An exciton in a spherical nanocrystal with an ionized donor

An electron (1) and a hole (2) have the mass ratio m₂/m₁ = 1. In excitonic units, without image forces, H = −0.25∇₁² − 0.25∇₂² − 1/r₁ + 1/r₂ − 1/r₁₂, in the continuum ball r < 2, with ψ = 0 at its wall. Enclose E, the lowest L = 0 level.

Bounds are rounded outwards (lower ones, floors and orbital energies down, and upper ones and Ritz values up). Gaps and differences come from the printed numbers.

With T₁ and T₂ the kinetic terms, 0.4T₁ + 0.4T₂ − 1/r₁₂ is hydrogen-like with 1/μ = 0.4, so it's at least −μ/2 ≥ −1.250. The rest, with 0.6T₁ and 0.6T₂, has independent particles. Their orbitals, bounded by local energies and named as in hydrogen, put floors under the first levels. The last column is an estimate from above, from the largest basis below.
level | orbitals | their energies | floor | Ritz value
1 | 1s 1s | −1.666, 1.383 | −1.533 | −0.307
2 | 1s 2s | −1.666, 2.861 | −0.055 | 1.212
3 | 2s 1s | −0.115, 1.383 | 0.018 | 1.680
4 | 2p 2p | −0.264, 1.629 | 0.115 | 1.928
5 | 3d 3d | 0.399, 2.040 | 1.189 | 3.086
Given a floor ρ under level 2, Temple's inequality is E ≥ ⟨H⟩ − variance/(ρ − ⟨H⟩) for ⟨H⟩ < ρ. Lehmann's method optimizes it, and can use any later floor that exceeds the previous level's Ritz value, as at level 2.

Let x₁, x₂ and x₁₂ be the distances in units of the radius. Trial functions are (1 − x₁)(1 − x₂) times a polynomial Q in them.
Q = 1 has, in the unit ball, ⟨−½∇₁²⟩ = 5, ⟨−½∇₂²⟩ = 5, ⟨1/x₁⟩ = 5/2, ⟨1/x₂⟩ = 5/2 and ⟨1/x₁₂⟩ = 25/14. In H these count 0.125, 0.125, −0.5, 0.5 and −0.5 times. So ⟨H⟩ ≈ 0.6250 + 0.6250 − 1.2500 + 1.2500 − 0.8929, and E ≤ 0.358. That is above the floor −0.055, so Temple's bound is void.
Q = 3 − 3x₁ + 2x₂ − x₁₂ has ⟨−½∇₁²⟩ = 74415/10594, ⟨−½∇₂²⟩ = 28215/5297, ⟨1/x₁⟩ = 18203/5297, ⟨1/x₂⟩ = 11633/5297 and ⟨1/x₁₂⟩ = 10936/5297. So ⟨H⟩ ≈ 0.8780 + 0.6658 − 1.7182 + 1.0981 − 1.0323, and E ≤ −0.108. With variance 1.505, Temple subtracts 1.505/0.0536: E ≥ −28.2, which is weaker than level 1's floor.
Q = −7 + 14x₁ − 12x₂ + 6x₁₂ − 10x₁² + 6x₁x₂ + 3x₂² − x₁x₁₂ + 3x₂x₁₂ − 3x₁₂² has ⟨−½∇₁²⟩ ≈ 8.74073, ⟨−½∇₂²⟩ ≈ 5.43365, ⟨1/x₁⟩ ≈ 3.97714, ⟨1/x₂⟩ = 820799/379777 and ⟨1/x₁₂⟩ ≈ 2.27067. So ⟨H⟩ ≈ 1.0926 + 0.6792 − 1.9886 + 1.0806 − 1.1353, and E ≤ −0.271. With variance 0.5244, Temple subtracts 0.5244/0.2165: E ≥ −2.70, which is weaker than level 1's floor.

All Q up to a given degree, with gaps relative to ⟨1/r₁₂⟩ ≈ 1.20:
degree | functions | level whose floor is used | Lehmann lower | Ritz upper | relative gap | seconds, given the integrals
0 | 1 | – | no bound | 0.358 | – | 0.004
1 | 4 | 2 | −25 | −0.11 | 21 | 0.007
2 | 10 | 2 | −2.4 | −0.275 | 1.8 | 0.007
3 | 20 | 2 | −0.63 | −0.3038 | 0.27 | 0.008
4 | 35 | 2 | −0.344 | −0.30721 | 0.031 | 0.01
5 | 56 | 2 | −0.3123 | −0.307501 | 0.0040 | 0.01
7 | 120 | 2 | −0.30778 | −0.307531 | 2.1e-4 | 0.02
9 | 220 | 2 | −0.307566 | −0.307532 | 2.8e-5 | 0.04
The first of these printed bounds to beat the floor −1.533 is at degree 3.

At degree 5, keeping only some powers of x₁₂, with the best Ritz value standing for E:
powers | functions | Lehmann | Ritz | E − Lehmann | Ritz − E
0 only | 21 | −2.3 | −0.222 | 2.0 | 0.086
0, 2, 4 | 34 | −1.7 | −0.284 | 1.4 | 0.024
0, 1 | 36 | −0.88 | −0.296 | 0.57 | 0.012

The best function's kinetic energies are 1.267 and 0.6879, and the central charge contributes −2.156 and 1.092 (uncertified). As the radius varies:
radius | lower | upper
1.2 | 1.31966 | 1.31967
1.6 | 0.17773 | 0.17775
2 | −0.30757 | −0.30753
So E changes sign between 1.6 and 2.